Hydrogen in a hard sphere with a square-planar field

In atomic units and without spin, H = ½p² − 1/r + 0.0002(x⁴ − 6x²y² + y⁴) in the continuum ball r < 6, with ψ = 0 at its wall. Enclose E, the lowest level with L_z ≡ 1 mod 4 and even parity in z. Levels are counted within that sector.

Bounds are rounded outwards (lower ones and floors down, upper ones up). Gaps come from the printed numbers.

Split off U = 0.0002(x⁴ − 6x²y² + y⁴), which is at least −0.2592 in the ball. The rest separates, and local energies bound its first levels:
level | orbital (m) | at least | with U = −0.2592
1 | 2p (1) | −0.0556 | −0.3148
2 | 4f (−3) | 0.4215 | 0.1623
3 | 4f (1) | 0.4215 | 0.1623
4 | 3p (1) | 0.4215 | 0.1623
5 | 6h (−3) | 0.9829 | 0.7237

Try f = r(6 − r)Y(1, 1), where Y(ℓ, m) are normalized spherical harmonics with Condon–Shortley signs.
  (x⁴ − 6x²y² + y⁴)Y(1, 1) = r⁴[−(8√210/315)Y(3, −3) + (4√462/231)Y(5, 5) + (4√2310/3465)Y(5, −3)], and ⟨r⁴⟩ = 3024/11.
With ⟨½p²⟩ = 7/24 and ⟨1/r⟩ = 7/24, E ≤ 7/24 − 7/24 ≤ 0.0000, and the variance is 0.04464. Temple's bound E ≥ ⟨H⟩ − variance/(ρ − ⟨H⟩) needs a floor ρ under level 2 but above ⟨H⟩, and 0.1623 is one.

To raise it, replace U by sU − 0.2592(1 − s), so that every level rises with s. A floor ρ for one level then stays valid at larger s. There, each negative root of (H − ρ)v = μ(H − ρ)²v in a basis gives a floor ρ + 1/μ for one of the levels below (Lehmann). With 168 polynomials, and each s chosen beforehand from their Ritz values:
s | floor used | new floors, from level 1 | seconds, given the matrices
1 | 0.7237 for level 5 | −0.0564, 0.3973, 0.4212, 0.4427 | 0.01
With ρ = 0.3973 as the floor for level 2, the single function f gives about 0.00000 − 0.04464/0.3973, so E ≥ −0.12. Three orthogonal functions, each normalized, do better:
function | row of H | row of H² | coefficient
r(6 − r)Y(1, 1) | 0, 0.1721, −0.0253 | 0.04464, 0.16901, −0.02197 | 50
r(6 − r)(r − 15/4)Y(1, 1) | 0.1721, 0.5333, −0.0252 | 0.16901, 0.78391, −0.04974 | −9
r³(6 − r)Y(3, −3) | −0.0253, −0.0252, 0.5347 | −0.02197, −0.04974, 0.60418 | 1
That mixture has ⟨H⟩ ≈ −113.2344/2582 ≈ −0.0439, ⟨H²⟩ ≈ 22.29021/2582 ≈ 0.00863 and variance 0.00670, so −0.060 ≤ E ≤ −0.043.

Lehmann's lower bound is Temple's for the best mixture. Here it and Ritz's upper bound use polynomials in r, x, y and z that vanish at the wall, and Δ ≈ 0.454 is the distance to level 2.
degree | functions | Lehmann from 0.1623 | Lehmann from 0.3973 | Ritz | gap/Δ | seconds, given the matrices
2 | 1 | −0.28 | −0.12 | 0.01 | 0.29 | 0.003
3 | 2 | −0.074 | −0.0591 | −0.0507 | 0.019 | 0.003
4 | 5 | −0.0601 | −0.0577 | −0.0558 | 0.0042 | 0.003
5 | 8 | −0.0576 | −0.05667 | −0.05608 | 0.0013 | 0.003
6 | 14 | −0.05705 | −0.05652 | −0.05631 | 4.6e-4 | 0.003
8 | 30 | −0.0563869 | −0.0563818 | −0.0563803 | 3.3e-6 | 0.004
10 | 55 | −0.0563822 | −0.05638131 | −0.05638066 | 1.4e-6 | 0.005
12 | 91 | −0.0563807294 | −0.0563807260 | −0.0563807230 | 6.6e-9 | 0.008

The best function has ⟨x⁴ − 6x²y² + y⁴⟩ ≈ −8.30 (f has 0), and its largest weights are 0.9986 on Y(1, 1), 0.0011 on Y(3, −3), 2.7e-4 on Y(5, 5), 6.1e-6 on Y(5, −3) and 2.5e-6 on Y(3, 1) (uncertified).

Scaling the applied field:
factor | steps in s | level 2's floor before | after | lower | upper
0.1 | 0 | 0.3955 | 0.3955 | −0.055564 | −0.055563
0.3 | 1 | 0.3437 | 0.4145 | −0.055630 | −0.055629
0.7 | 1 | 0.2400 | 0.4049 | −0.055959 | −0.055958
1 | 1 | 0.1623 | 0.3973 | −0.056381 | −0.056380
1.3 | 1 | 0.0845 | 0.3895 | −0.056956 | −0.056955